Casimir inequalities for a spin-(½, ½, 1) Heisenberg strip with three sites, one triangle and one square per cell

Each cell n ∈ ℤ has spins aₙ, bₙ and cₙ of lengths ½, ½ and 1 (ħ = 1), and

H = Σₙ [aₙ·bₙ + aₙ·cₙ + 2 aₙ·aₙ₊₁ + bₙ·cₙ + cₙ·aₙ₊₂].

Bound the ground-state energy per cell, e, in exact rationals by adding angular momenta.

Bounds and percentage ranges are rounded outwards (lower ends down, upper ends up), but a fraction's decimal after ≈ is rounded to the nearest. The gap and percentages come from the printed bounds.

Averaged over n, let x = ⟨aₙ·bₙ⟩, y = ⟨aₙ·cₙ⟩, z = ⟨aₙ·aₙ₊₁⟩, u = ⟨bₙ·cₙ⟩ and v = ⟨cₙ·aₙ₊₂⟩, so that e = x + y + 2z + u + v. A block here is two groups of spins, with one coupling inside each and one between them. The pairs in a group of total length A add up to [A(A + 1) − Σs(s + 1)]/2, and groups of lengths A ≥ B have a scalar product in [−B(A + 1), AB]. A block's lowest level is a linear inequality on the means, and a linear program combines these.

Single bonds give x ≥ −3/4, y ≥ −1, z ≥ −3/4, u ≥ −1 and v ≥ −1, so e ≥ −3/4 − 1 − 3/2 − 1 − 1 = −21/4 = −5.25.

Blocks of three spins:
- With a₁ + c₁ of length ½ or 3/2, 3 b₁·(a₁ + c₁) + a₁·c₁ is at least −9/4 − 1 = −13/4 or −15/4 + 1/2 = −13/4, so 3x + y + 3u ≥ −13/4 (the last optimum had −25/4).
- a₃·(c₁ + c₃) ≥ −½×(2 + 1), so y + v ≥ −3/2 (was −2).
- a₂·(a₁ + a₃) ≥ −½×(1 + 1), so z ≥ −1/2 (was −3/4).
- a₃·(c₁ + a₂) ≥ −½×(3/2 + 1), so z + v ≥ −5/4 (was −7/4).
Then e = (1/3)(3x + y + 3u) + (2/3)(y + v) + (5/3)z + (1/3)(z + v) ≥ −13/12 − 1 − 5/6 − 5/12 = −10/3 ≈ −3.3333. An optimal point is x = 1/6, y = −3/4, z = −1/2, u = −1, v = −3/4.

Blocks of four spins:
- a₂·(a₁ + c₂ + a₃) ≥ −½×(2 + 1), so y + 2z ≥ −3/2 (was −7/4).
- a₃·(c₁ + a₂ + c₃) ≥ −½×(5/2 + 1), so y + z + v ≥ −7/4 (was −2).
- a₃·(c₁ + a₂ + a₄) ≥ −½×(2 + 1), so 2z + v ≥ −3/2 (was −7/4).
Then e = (1/3)(3x + y + 3u) + (2/9)(y + 2z) + (4/9)(y + z + v) + (5/9)(2z + v) ≥ −13/12 − 1/3 − 7/9 − 5/6 = −109/36 ≈ −3.0278. An optimal point is x = 5/36, y = −2/3, z = −5/12, u = −1, v = −2/3.

Blocks of five spins:
- a₃·(c₁ + a₂ + c₃ + a₄) ≥ −½×(3 + 1), so y + 2z + v ≥ −2 (was −13/6).
Then e = (1/3)(3x + y + 3u) + (2/3)(y + 2z + v) + (1/3)(2z + v) ≥ −13/12 − 4/3 − 1/2 = −35/12 ≈ −2.9167. An optimal point is x = −1/12, y = −1/2, z = −1/4, u = −5/6, v = −1. Such blocks of six gain nothing in x, y, z, u and v alone.

All two-group blocks of up to six among nine consecutive spins (ordered a₁, b₁, c₁, a₂, …), with 24 unknowns, give e ≥ −11/4 = −2.75 from 11 inequalities, a separate certificate that is not printed.

From above, take products of blocks in which two groups at full length are coupled to their least total spin. The projection theorem gives the moments, and a bond between blocks has their product. Periods of 1, 2 and 3 cells were searched.
- Single spins, repeated every two cells: point a₁, b₁, c₂ up and c₁, a₂, b₂ down. Then x = 1/4, y = −1/2, z = −1/4, u = −1/2 and v = −1/2, so e ≤ −7/4 = −1.75.
- Pairs, repeated every two cells: couple c₁ with b₁ to total spin ½, pointing down, so that ⟨b₁·c₁⟩ = −1, ⟨cᶻ₁⟩ = −2/3 and ⟨bᶻ₁⟩ = 1/6; likewise c₂ with b₂, pointing up; point a₁ up and a₂ down. Then x = 1/12, y = −1/3, z = −1/4, u = −1 and v = −1/3, so e ≤ −25/12 ≈ −2.0833.
- Up to five spins: nothing lower was found.

Numerically, locally translation-invariant density matrices on 9 spins certify e ≥ −2.661 (0.8 s for the best cluster tried), and a matrix-product state of bond dimension 32 certifies e ≤ −2.571 (2 s). The gap between the rational bounds −11/4 (from all two-group blocks) and −25/12 is 0.667, about 26% of |e| ≈ 2.571. By the numerical bounds, the rational lower bound's own error is 13 to 27% of that gap.

The matrix-product state has x = 0.141, y = −0.471, z = −0.339, u = −0.980 and v = −0.583 (uncertified). Its excess over −35/12, which includes its own error, is the sum of each inequality's slack times its multiplier:

inequality | slack | multiplier | product
3x + y + 3u ≥ −13/4 | 0.262 | 1/3 | 0.087
y + 2z + v ≥ −2 | 0.268 | 2/3 | 0.179
2z + v ≥ −3/2 | 0.239 | 1/3 | 0.080

These products, from the rounded means, add up to 0.346.

With coupling J on the x, y, u and v bonds, e = Jx + Jy + 2z + Ju + Jv. Leaving out the uncoupled pairs, the inequalities above give:

J | optimal x, y, z, u, v | e ≥
0 to 1 | −1/12, −1/2, −1/2, −5/6, −1/2 | −1 − (23/12)J
1 to 8 | −1/12, −1/2, −1/4, −5/6, −1 | −1/2 − (29/12)J